Testing eleven moments of two boson modes

The a are boson annihilation operators. Does any state have these means?
  (a) ⟨a₁†a₁⟩ = 0.9, ⟨a₂†a₁⟩ = 0.7, ⟨a₂†a₂⟩ = 0.9, ⟨a₂†³a₁⟩ = 0, ⟨a₁†²a₁²⟩ = 0.4, ⟨a₂†²a₁²⟩ = 0.4, ⟨a₂†²a₂²⟩ = 0.4, ⟨a₁†a₁a₂²⟩ = 0, ⟨a₂†a₁a₂²⟩ = 0, ⟨a₁†a₂†a₁²⟩ = 0.4, ⟨a₁†a₂†a₁a₂⟩ = 0.4
  (b) ⟨a₁†a₁⟩ = 1.5, ⟨a₂†a₁⟩ = 0.2, ⟨a₂†a₂⟩ = 0.45, ⟨a₂†³a₁⟩ = 0.3, ⟨a₁†²a₁²⟩ = 1.7, ⟨a₂†²a₁²⟩ = 0.2, ⟨a₂†²a₂²⟩ = 0.2, ⟨a₁†a₁a₂²⟩ = −0.4, ⟨a₂†a₁a₂²⟩ = 0.3, ⟨a₁†a₂†a₁²⟩ = 0.2, ⟨a₁†a₂†a₁a₂⟩ = 0.2
  (c) ⟨a₁†a₁⟩ = 1.2, ⟨a₂†a₁⟩ = −0.3, ⟨a₂†a₂⟩ = 0.45, ⟨a₂†³a₁⟩ = 0.2, ⟨a₁†²a₁²⟩ = 0.7, ⟨a₂†²a₁²⟩ = −0.4, ⟨a₂†²a₂²⟩ = 0.2, ⟨a₁†a₁a₂²⟩ = 0, ⟨a₂†a₁a₂²⟩ = −0.2, ⟨a₁†a₂†a₁²⟩ = −0.3, ⟨a₁†a₂†a₁a₂⟩ = 0
  (d) ⟨a₁†a₁⟩ = 1.64, ⟨a₂†a₁⟩ = 0.26, ⟨a₂†a₂⟩ = 0.2, ⟨a₂†³a₁⟩ = −0.1, ⟨a₁†²a₁²⟩ = 1.18, ⟨a₂†²a₁²⟩ = 0, ⟨a₂†²a₂²⟩ = 0.3, ⟨a₁†a₁a₂²⟩ = 0.2, ⟨a₂†a₁a₂²⟩ = 0, ⟨a₁†a₂†a₁²⟩ = 0.72, ⟨a₁†a₂†a₁a₂⟩ = 0.18

(a) For A = x₁·a₁†a₁ + x₂·a₁†a₂ + x₃·a₂†a₁ + x₄·a₂² with real x, every state has ⟨A†A⟩ = xᵀMx ≥ 0. Here Mᵢⱼ is the real part of ⟨Oᵢ†Oⱼ⟩, for the operators O in A. The given means are real, so the adjoint of each operator has the same mean:
  M₁₁ = ⟨a₁†a₁⟩ + ⟨a₁†²a₁²⟩; M₁₂ = ⟨a₂†a₁⟩ + ⟨a₁†a₂†a₁²⟩; M₁₃ = ⟨a₁†a₂†a₁²⟩; M₁₄ = ⟨a₁†a₁a₂²⟩
  M₂₂ = ⟨a₂†a₂⟩ + ⟨a₁†a₂†a₁a₂⟩; M₂₃ = ⟨a₂†²a₁²⟩; M₂₄ = ⟨a₂†a₁a₂²⟩
  M₃₃ = ⟨a₁†a₁⟩ + ⟨a₁†a₂†a₁a₂⟩; M₃₄ = ⟨a₂†³a₁⟩
  M₄₄ = ⟨a₂†²a₂²⟩
With the given numbers, M = [[1.3, 1.1, 0.4, 0], [1.1, 1.3, 0.4, 0], [0.4, 0.4, 1.3, 0], [0, 0, 0, 0.4]]. No principal 2 × 2 minor is negative. Completing squares,
  10xᵀMx = 4x₄² + (1/13)(13x₁ + 11x₂ + 4x₃)² + (4/39)(6x₂ + x₃)² + (35/3)x₃².

No square has a negative coefficient, which proves nothing by itself. But the means are those of (−a₁† + a₂† + 2a₁†a₂† + a₁†² + a₂†²)|0⟩, of squared norm 10.

(b) With the given numbers, M = [[3.2, 0.4, 0.2, −0.4], [0.4, 0.65, 0.2, 0.3], [0.2, 0.2, 1.7, 0.3], [−0.4, 0.3, 0.3, 0.2]]. Completing squares,
  20xᵀMx = (−4x₁ + 3x₂ + 3x₃ + 2x₄)² + (1/4)(20x₁ + 4x₂ − 5x₃)² + (1/300)(164x₁ + 75x₃)² − (10624/75)x₁².

The squared forms are independent, so a negative coefficient makes xᵀMx negative for some x, and no state has these means. For example, A = −2a₁†a₂ + a₁†a₁ + 4a₂² demands −4⟨a₂†a₁⟩ + ⟨a₁†a₁⟩ + 4⟨a₂†a₂⟩ − 16⟨a₂†a₁a₂²⟩ + 8⟨a₁†a₁a₂²⟩ + 4⟨a₁†a₂†a₁a₂⟩ − 4⟨a₁†a₂†a₁²⟩ + ⟨a₁†²a₁²⟩ + 16⟨a₂†²a₂²⟩ ≥ 0, but −4·0.2 + 1.5 + 4·0.45 − 16·0.3 + 8·(−0.4) + 4·0.2 − 4·0.2 + 1.7 + 16·0.2 = −0.6.

(c) With the given numbers, M = [[1.9, −0.6, −0.3, 0], [−0.6, 0.45, −0.4, −0.2], [−0.3, −0.4, 1.2, 0.2], [0, −0.2, 0.2, 0.2]]. Completing squares,
  20xᵀMx = 4(−x₂ + x₃ + x₄)² + (1/5)(−12x₁ + 5x₂ − 4x₃)² + (3/35)(−13x₁ + 14x₃)² − (37/7)x₁².

No state has these means: A = a₂†a₁ + 3a₁†a₂ + a₁†a₁ + 2a₂² demands 6⟨a₂†a₁⟩ + 2⟨a₁†a₁⟩ + 9⟨a₂†a₂⟩ + 12⟨a₂†a₁a₂²⟩ + 4⟨a₂†³a₁⟩ + 6⟨a₂†²a₁²⟩ + 4⟨a₁†a₁a₂²⟩ + 10⟨a₁†a₂†a₁a₂⟩ + 8⟨a₁†a₂†a₁²⟩ + ⟨a₁†²a₁²⟩ + 4⟨a₂†²a₂²⟩ ≥ 0, but 6·(−0.3) + 2·1.2 + 9·0.45 + 12·(−0.2) + 4·0.2 + 6·(−0.4) + 8·(−0.3) + 0.7 + 4·0.2 = −0.25.

(d) With the given numbers, M = [[2.82, 0.98, 0.72, 0.2], [0.98, 0.38, 0, 0], [0.72, 0, 1.82, −0.1], [0.2, 0, −0.1, 0.3]]. Completing squares,
  50xᵀMx = (1/19)(49x₁ + 19x₂)² + (5/3)(2x₁ − x₃ + 3x₄)² + (1/201)(59x₁ + 134x₃)² − (11907/1273)x₁².

No state has these means: A = −a₂†a₁ − 4a₁†a₂ + 2a₁†a₁ − a₂² demands −16⟨a₂†a₁⟩ + 5⟨a₁†a₁⟩ + 16⟨a₂†a₂⟩ + 8⟨a₂†a₁a₂²⟩ + 2⟨a₂†³a₁⟩ + 8⟨a₂†²a₁²⟩ − 4⟨a₁†a₁a₂²⟩ + 17⟨a₁†a₂†a₁a₂⟩ − 20⟨a₁†a₂†a₁²⟩ + 4⟨a₁†²a₁²⟩ + ⟨a₂†²a₂²⟩ ≥ 0, but −16·0.26 + 5·1.64 + 16·0.2 + 2·(−0.1) − 4·0.2 + 17·0.18 − 20·0.72 + 4·1.18 + 0.3 = −0.08.